The vertical singlet–triplet gap of 1-methylpyrrole, by partitioning

1-Methylpyrrole, C₅H₇N, has the SMILES Cn1cccc1, whose order numbers its heavy atoms. Its heavy atoms are held planar, with these (x, y, z) in Å and their images under x → −x: C1 (0, 0.01, 1.88), N2 (0, 0, 0.43), C3 (0, 1.12, −0.37), C4 (0, 0.71, −1.69), C5 (0, −0.71, −1.69), C6 (0, −1.12, −0.37), H on C1 (−0.89, 0.51, 2.27), H on C1 (0, −1.03, 2.24). The other hydrogens lie on the outer bisectors, with C–H = 1.09 Å. π means odd in x. Ĥ is the Coulomb Hamiltonian of 8 π electrons (36 more are frozen) in 7 orbitals: π₁² π₂² π₃² π₄² of Hartree–Fock (RHF) in cc-pVDZ, and the 3 virtual π combinations closest to the STO-3G space. Its rounded integrals define a finite-basis problem, not the continuum one. Energies are in mEh, with totals counted from E(RHF) = −247.857 Eh. The Fock levels are π₁ −630 (36% on C1), π₂ −517, π₃ −328 (33% on N2), π₄ −288, π₅ 292 (31% each on C3 and C6), π₆ 378 and π₇ 635 (49% on H). Percentages are uncertified weights of orbitals on atoms (all H together) and, below, of vectors in excitations i → a of the RHF determinant (only the largest are listed). The active orbitals are then relaxed to minimize the mean energy of the two states below (CASSCF), and keep their names.

Bound G = E(triplet) − E(singlet) between the lowest states of each spin in these orbitals (labels in Cs), from growing sets of perturbatively selected configurations. Bounds are rounded outwards. Widths are taken from the printed bounds; other table entries, intermediate steps and diagnostics use unrounded values.

As an exception, the bounds on G come from the printed bounds on the two energies. The Ritz bound U is rounded up.

Each set starts from the heaviest configuration in its spin's lowest state, as found by an untimed diagonalization. The kept configurations give a Ritz bound U, with residual r. Replacing Ĥ's block among the others by anything smaller gives a lower bound, as a small Schur complement. Two choices are a flat floor q, and a scaled diagonal U + κ(D − U), with D each configuration's mean energy. The best q and κ are found from that whole block, and proved by Cholesky factorizations. For small r, the scaled bound is usually about U − e₂/κ, where e₂ = Σr²/(D − U) is the second-order correction.

The singlet (490 ¹A′ states) starts from RHF's occupations. Its largest second-order terms are 11.3 (π₄² → π₅²), 10.8 (π₃ π₄ → π₅ π₆) and 5.97 (π₄² → π₆²). With a residual norm of 224.58 and q = 190, the flat bound is 96.03 − √(93.97² + 224.58²) ≈ −147.5.
kept | ms | U | ‖r‖ | q | flat bound | e₂ | κ | scaled bound | state that limits κ
1 | 40 | 2.1 | 225 | 190 | −147.5 | 56.5 | 0.37 | −108.5 | 31% π₃ → π₅
5 | 41 | −23.6 | 184 | 240 | −119.3 | 28.1 | 0.49 | −76.4 | 35% π₃ → π₅
15 | 39 | −47.2 | 111 | 248 | −88.7 | 8.04 | 0.55 | −62.2 | 30% π₄ → π₅
44 | 42 | −54.8 | 52.1 | 248 | −65.1 | 1.25 | 0.56 | −57.2 | 29% π₄ → π₅
105 | 43 | −55.92 | 24.8 | 261 | −58.11 | 0.289 | 0.59 | −56.44 | 14% π₃ → π₆
221 | 79 | −56.215 | 7.18 | 395 | −56.344 | 0.0227 | 0.70 | −56.250 | 12% π₁ π₂ π₃ → π₅ π₆ π₇
With 105 kept, the scaled bound is 0.20 under the uncertified −56.239, and the flat one 1.9. Plain U − e₂ is no bound: with 1 kept it gives −54.4, above that −56.239.

The triplet (588 ³A′ states) starts from π₄ → π₅. Left outside is a state that is 60% π₃ → π₅, too low for a useful κ. With a residual norm of 196.65 and q = 151, the flat bound is 157.56 − √(6.56² + 196.65²) > −39.3.
kept | ms | U | ‖r‖ | q | flat bound | e₂ | κ | scaled bound | state that limits κ
1 | 30 | 164.2 | 197 | 151 | −39.3 | – | – | – | 60% π₃ → π₅
5 | 66 | 142.6 | 187 | 151 | −41.8 | 36.0 | 0.05 | −18.9 | 57% π₃ → π₅
17 | 61 | 116.7 | 138 | 151 | −11.1 | 12.2 | 0.17 | 55.8 | 51% π₃ → π₅
50 | 64 | 105.3 | 67.4 | 204 | 30.4 | 2.45 | 0.36 | 97.9 | 57% π₄ → π₆
121 | 76 | 103.3 | 36.6 | 218 | 26.1 | 0.665 | 0.43 | 101.5 | 61% π₄ → π₆
265 | 130 | 102.58 | 11.6 | 413 | 101.82 | 0.0734 | 0.66 | 102.45 | 22% π₂ → π₅
With 121 kept, the scaled bound is 0.99 under the uncertified 102.493, and the flat one 76. Plain U − e₂ is no bound: with 5 kept it gives 106.6, above that 102.493. Ignoring the signs outside the kept 121, as Gershgorin's discs do, would cut κ from 0.43 to −0.13.

Row by row, with the better lower bound, G lies in [−41.4, 272.7], [4.7, 219.0], [103.0, 178.9], [152.7, 162.5], [157.42, 159.74] and [158.665, 158.830]. The last is [4.3174, 4.3220] eV, with a width of 0.10% of the uncertified |G| = 158.7 mEh. In this space the singlet is lower, as row 2 is the first to show.

Varying C1–N2 (moving its two sides rigidly), with new orbitals and about 45% kept:
C1–N2 | singlet | energy | triplet | energy | G
1.30 Å | ¹A′, 92% RHF's occupations | [−36.961, −36.919] | ³A′, 87% π₄ → π₅ | [118.46, 118.64] | [155.379, 155.601]
1.45 Å | ¹A′, 92% RHF's occupations | [−56.250, −56.215] | ³A′, 87% π₄ → π₅ | [102.45, 102.58] | [158.665, 158.830]
1.60 Å | ¹A′, 93% RHF's occupations | [−42.807, −42.783] | ³A′, 87% π₄ → π₅ | [118.278, 118.349] | [161.061, 161.156]
1.70 Å | ¹A′, 93% RHF's occupations | [−25.537, −25.517] | ³A′, 87% π₄ → π₅ | [136.856, 136.915] | [162.373, 162.452]

So G rises at each step from 1.30 Å to 1.70 Å.